Free energy of the spin-½ anisotropic XY antiferromagnet in a field on the quartz net at T = 5

The infinite quartz net has sites A, B and C in each cell (x,y,z). The bonds are A–B, A–B(−1,0,0), A–C(−1,0,−1), A–C(0,−1,−1), B–C, B–C(0,−1,0) and their translates, where a bare letter means cell 0. Each site has Pauli matrices X, Y, Z, and H is the sum of 2 XᵢXⱼ + YᵢYⱼ over bonds and −2 Zᵢ over sites. Bound f = −T ln tr e^(−H/T) per site.

Bounds are rounded outwards (lower ones down, upper ones up). Gaps and their scale Δ come from the printed numbers, and Δ is rounded up.

Cover the lattice with copies of a tile of N sites. The product of their Gibbs states gives Nf ≤ −T ln tr e^(−H_tile/T) + ⟨cut bonds⟩ (Gibbs–Bogoliubov). For a lower bound, put bonds related by H's symmetries in one class, and divide each coupling in the tile by the share of its class that the tiles keep. H is then the mean of that tiling's symmetric images, and as f is concave in H, Nf is at least the scaled tile's free energy.

The tile 1 = A, 2 = B, 3 = C has these levels.
even number of ↓: on ↑↑↑, ↑↓↓, ↓↑↓, ↓↓↑, [−6, 1, 0, 1; 1, 2, 3, 0; 0, 3, 2, 3; 1, 0, 3, 2] gives −2√10, −2, 2, 2√10
odd number of ↓: on ↑↑↓, ↑↓↑, ↓↑↑, ↓↓↓, [−2, 3, 0, 1; 3, −2, 3, 0; 0, 3, −2, 1; 1, 0, 1, 6] gives −2√10, −2, 2, 2√10
The trace is 2e^(1.26491) + 2e^(2/5) + 2e^(−2/5) + 2e^(−1.2649) ≈ 11.9744, and the cut bonds average zero, so f ≤ −4.1379. Scaling 1–2, 2–3 by 3 makes the trace e^(3.032) + e^(2.45) + e^(0.98) + e^(2/5) + e^(−2/5) + … ≈ 37.668, so f ≥ −6.0481.

The tile 1 = C(0,0,−1), 2 = B, 3 = C, 4 = A(1,0,0), 5 = A(0,1,0), 6 = B(0,1,0), repeated by (1,0,0), (0,2,0) and (0,1,1), has these levels.
even number of ↓: −15.282, −12.163, −9.250 (×4), −6.337, −2√5 (×4), −3.219, −1.559 (×4), 1.559 (×4), 3.219, 2√5 (×4), 6.337, 9.250 (×4), 12.163, 15.282
odd number of ↓: −8 − 2√13, −4 − 2√13 (×3), −6 (×6), 4 − 2√13 (×3), −2 (×2), −8 + 2√13, 8 − 2√13, 2 (×2), −4 + 2√13 (×3), 6 (×6), 4 + 2√13 (×3), 8 + 2√13
With them unrounded, the trace is e^(3.06) + e^(3.04) + e^(2.43) + 3e^(2.24) + 4e^(1.85) + … ≈ 169.84, so f ≤ −4.2790. Scaling 2–3, 1–4, 2–4, 1–5, 3–6, 5–6 by 2 makes the trace e^(5.38) + e^(5.32) + e^(3.72) + e^(3.11) + 2e^(2.92) + … ≈ 713.7, so f ≥ −5.4754.

These are the bounds from the most compact tiles found, with times that leave out that search.
N | bonds kept | f ≥ | f ≤ | time
3 | 2 of 6 | −6.0481 | −4.1379 | 0.01 s
6 | 6 of 12 | −5.4754 | −4.2790 | 0.02 s
9 | 10 of 18 | −5.3312 | −4.3253 | 0.1 s

Now order the sites by z, then y, then x, then letter. Give each a shield, a few earlier sites, and let h be its bonds to earlier sites plus its field. By strong subadditivity, f is at least the mean over sites of ⟨h⟩ − T[S(site and shield) − S(shield)]. Each term alone is at least −T ln λmax(R), where R is e^(−h/T) traced over the site.
A has the earlier neighbours B(−1,0,0), C(−1,0,−1), C(0,−1,−1), and R has eigenvalues 2.351 (×2), 2.395 (×2), 2.575, 2.682, 4.000, 4.019. Its shield then grows by C(0,−1,0).
B has the earlier neighbours A, C(0,−1,0), and R has eigenvalues 2.162, 2.334, 2.868, 3.039. Its shield then grows by C(0,0,−1), C(1,−1,−1).
C has the earlier neighbour B, and R has eigenvalues 2.351, 2.395. Its shield then grows by C(1,−1,0), C(0,1,−1), C(−1,1,−1).
So −(5/3) ln(4.019 × 3.039 × 2.395) gives f ≥ −5.63. The Markov entropy decomposition instead minimizes that mean over density matrices that agree wherever their images under H's symmetries overlap, with shields grown to k sites. Its gap to the best tiling's f ≤ −4.3253 is given relative to Δ = 1.54, the most that the best lower bound lets f lie below −T ln 2.
k | unknown averages | f ≥ | gap/Δ | time
1 | 56 | −5.2589 | 61% | 0.2 s
2 | 66 | −5.1510 | 54% | 0.1 s
3 | 159 | −5.0540 | 47% | 0.2 s
4 | 689 | −4.9979 | 44% | 2 s

These are some uncertified averages in the density matrices that attain those bounds, with a dash where none of them holds the sites.
average | k = 1 | k = 2 | k = 4
⟨XX⟩ on A, B | −0.602 | −0.589 | −0.575
⟨YY⟩ on A, B | −0.127 | −0.118 | −0.105
⟨Z⟩ on A | 0.240 | 0.243 | 0.246
⟨XX⟩ on B(−1,0,0), C(−1,0,−1) | 0.879 | 0.869 | 0.563
⟨XX⟩ on B(−1,0,0), C(0,−1,−1) | 0.876 | 0.604 | 0.564
⟨XX⟩ on C(−1,0,−1), C(0,−1,−1) | 0.876 | 0.578 | 0.558
⟨XX⟩ on B, C(1,−1,0) | – | −0.903 | −0.884

With translations as the only lattice symmetry, k = 3 gives −5.1395. For comparison, the high-temperature series −T ln 2 − 7T⁻¹ + (185/6)T⁻³ is no bound. It is set beside the bounds on f here.
T | k = 3 ≥ | tiles ≤ | series
20 | −14.258 | −14.099 | −14.209
10 | −7.738 | −7.395 | −7.601
5 | −5.054 | −4.325 | −4.619
5/2 | −4.407 | −3.148 | −2.560
5/4 | −4.383 | −2.840 | 9.320